Ground-state bootstrap of an anharmonic well in a magnetic field

A spinless particle of unit mass and charge moves in ℝ³, with ħ = 1, in a uniform field B = 3 along z. H = ½(p − A)² + V, with A = ½B(−y, x, 0) and
  V = (x² − 3)² + 2y² + x²y² + 0.25z² + x²z².
Bound the ground energy E₀ on both sides.

Bounds, including those on trial energies, are rounded outwards (lower ones down, upper ones up). Widths, growth factors and percentages come from the printed numbers, and keep two significant digits.

Expanded,
  H = 0.5p_x² + 0.5p_y² + 0.5p_z² − 1.5xp_y + 1.5yp_x + x⁴ + x²y² + x²z² − 4.875x² + 3.125y² + 0.25z² + 9.
Means are averaged over the symmetries z → −z; (x, y) → (−x, −y); y → −y with complex conjugation. The equations of motion are
  i[H, x] = p_x + 1.5y
  i[H, y] = p_y − 1.5x
  i[H, z] = p_z
  i[H, p_x] = 1.5p_y − 4x³ − 2xy² − 2xz² + 9.75x
  i[H, p_y] = −1.5p_x − 2x²y − 6.25y
  i[H, p_z] = −2x²z − 0.5z
and stationarity gives
  O = xy: ⟨xp_y⟩ + ⟨yp_x⟩ − 1.5⟨x²⟩ + 1.5⟨y²⟩ = 0
  O = xp_x: ⟨p_x²⟩ + 1.5⟨xp_y⟩ + 1.5⟨yp_x⟩ − 4⟨x⁴⟩ − 2⟨x²y²⟩ − 2⟨x²z²⟩ + 9.75⟨x²⟩ = 0
  O = yp_y: ⟨p_y²⟩ − 1.5⟨xp_y⟩ − 1.5⟨yp_x⟩ − 2⟨x²y²⟩ − 6.25⟨y²⟩ = 0
  O = zp_z: ⟨p_z²⟩ − 2⟨x²z²⟩ − 0.5⟨z²⟩ = 0
No operator lowers the ground energy, so ⟨O†[H, O]⟩ ≥ 0:
  O = x − iy: −⟨xp_y⟩ + ⟨yp_x⟩ + 1.5⟨x²⟩ + 1.5⟨y²⟩ + 1 ≥ 0
  O = p_x + ip_y: −1.5⟨p_x²⟩ − 1.5⟨p_y²⟩ + 4⟨x³p_y⟩ − 2⟨x²yp_x⟩ + 2⟨xy²p_y⟩ + 2⟨xz²p_y⟩ − 9.75⟨xp_y⟩ − 6.25⟨yp_x⟩ + 7⟨x²⟩ + ⟨y²⟩ + ⟨z²⟩ − 1.75 ≥ 0
  O = p_x − ip_y: 1.5⟨p_x²⟩ + 1.5⟨p_y²⟩ − 4⟨x³p_y⟩ + 2⟨x²yp_x⟩ − 2⟨xy²p_y⟩ − 2⟨xz²p_y⟩ + 9.75⟨xp_y⟩ + 6.25⟨yp_x⟩ + 7⟨x²⟩ + ⟨y²⟩ + ⟨z²⟩ − 1.75 ≥ 0
  O = p_x − ix: −⟨p_x²⟩ + 1.5⟨xp_y⟩ − 1.5⟨yp_x⟩ − 4⟨x⁴⟩ − 2⟨x²y²⟩ − 2⟨x²z²⟩ + 15.75⟨x²⟩ + ⟨y²⟩ + ⟨z²⟩ − 4.375 ≥ 0
  O = p_z − iz: −⟨p_z²⟩ − 2⟨x²z²⟩ + ⟨x²⟩ − 0.5⟨z²⟩ + 0.75 ≥ 0
Products of x and p are Weyl-ordered.

The lowest Landau level and V ≥ 0 give E₀ ≥ 1.5. With mixed moments, H equals 2 + x²y² + x²z² + Σ v†Gv, where the positive pivots of G's Gaussian elimination show that it is a sum of squares:
  v = (x², 1), G = [1, −3.0075; −3.0075, 9.14], pivots ≈ 1.0, 0.095
    v†Gv = x⁴ − 6.015x² + 9.14
  v = (p_y, ip_x, iy, x), G = [0.5, −0.405, −1.17, −0.75; −0.405, 0.5, 0.75, 0.636; −1.17, 0.75, 3.125, 1.73; −0.75, 0.636, 1.73, 1.14], pivots ≈ 0.50, 0.17, 0.16, 0.0099
    v†Gv = 0.5p_x² + 0.5p_y² − 1.5xp_y + 1.5yp_x + 1.14x² + 3.125y² − 1.806
  v = (ip_z, z), G = [0.5, 0.334; 0.334, 0.25], pivots ≈ 0.50, 0.027
    v†Gv = 0.5p_z² + 0.25z² − 0.334
So E₀ ≥ 2.

By themselves, squares O†O with O above weight 2 add nothing, since their leading terms can't cancel. They count in the rows that impose both ⟨O†O⟩ ≥ 0 and ⟨O†[H, O]⟩ ≥ 0. The weights are 1 for x, y and z and 2 for each momentum. The table has the least and greatest ⟨H⟩ that the constraints allow, for all O up to a weight, from exactly checked semidefinite duals. The width between them is relative to E₀ − min V ≈ 5.38.

constraints | free moments | lower | upper | width | seconds
squares only | 14 | 2.16 | none | — | 0.2
both, weight 2 | 13 | 2.16 | 9.49 | 1.4 | 0.4
both, weight 3 | 34 | 5.24 | 8.54 | 0.61 | 0.7
both, weight 4 | 71 | 5.37966 | 5.428 | 0.0090 | 3
both, weight 5 | 139 | 5.380345 | 5.38060 | 4.7×10⁻⁵ | 32
both, weight 6 | 245 | 5.3803927 | 5.380444 | 9.5×10⁻⁶ | 280

A trial state with 34 oscillator states a mode gives E₀ ≤ 5.3803944. With constraints left out at weight 4, each bound's distance from the opposite end of the best interval, [5.3803927, 5.3803944], grows by the factor in brackets:

restriction | lower | upper
momenta appear in no product | 4.45 (×1300) | 9.13 (×79)
no product of two momenta | 5.366 (×20) | 6.08 (×15)
no O above weight 2 mixes variables | 5.23 (×200) | 7.42 (×43)
⟨O†[H, O]⟩ ≥ 0 only to weight 3, stationarity kept | 5.24 (×190) | 8.54 (×66)
⟨O†O⟩ only to weight 3 | 5.357 (×32) | 5.92 (×11)

With ⟨H⟩ at most the trial state's energy, the constraints bound other means, beside uncertified values.

mean of | certified at weight 4 | an optimum with squares only
L = xp_y − yp_x | [3.7499, 3.7582] | 3.90
x² + y² | [2.7565, 2.7597] | 3.15
x² − y² | [2.4507, 2.4526] | 2.86
(x² + y²)² | [8.701, 8.713] | not fixed

The trial states (x + iy)ᵐ exp(−(x² + y²)/4v − z²/1.28) have energies
  m = 0: 0.25/v + 9.470625 − 1.43v + 4v² ≤ 10.163 at v = 0.39
  m = 1: 0.5/v + 7.970625 − 2.86v + 12v² ≤ 9.847 at v = 0.32
  m = 2: 0.75/v + 6.470625 − 4.29v + 24v² ≤ 9.830 at v = 0.28
  m = 3: 1/v + 4.970625 − 5.72v + 40v² ≤ 10.034 at v = 0.26
At B = 0, weight 4 and a trial state put the ground energy in [5.0723, 5.0785], so the diamagnetic shift is in [0.30189, 0.30810]. Keeping the zero-field state adds B²⟨x² + y²⟩/8 ≈ 3.08, which is 900% above the shift's upper bound. In other fields, at weight 4:

B | E₀ | ⟨xp_y − yp_x⟩
1.5 | [5.155, 5.250] | [1.784, 1.859]
4.5 | [5.721, 5.759] | [5.668, 5.717]
6 | [6.154, 6.199] | [7.661, 7.729]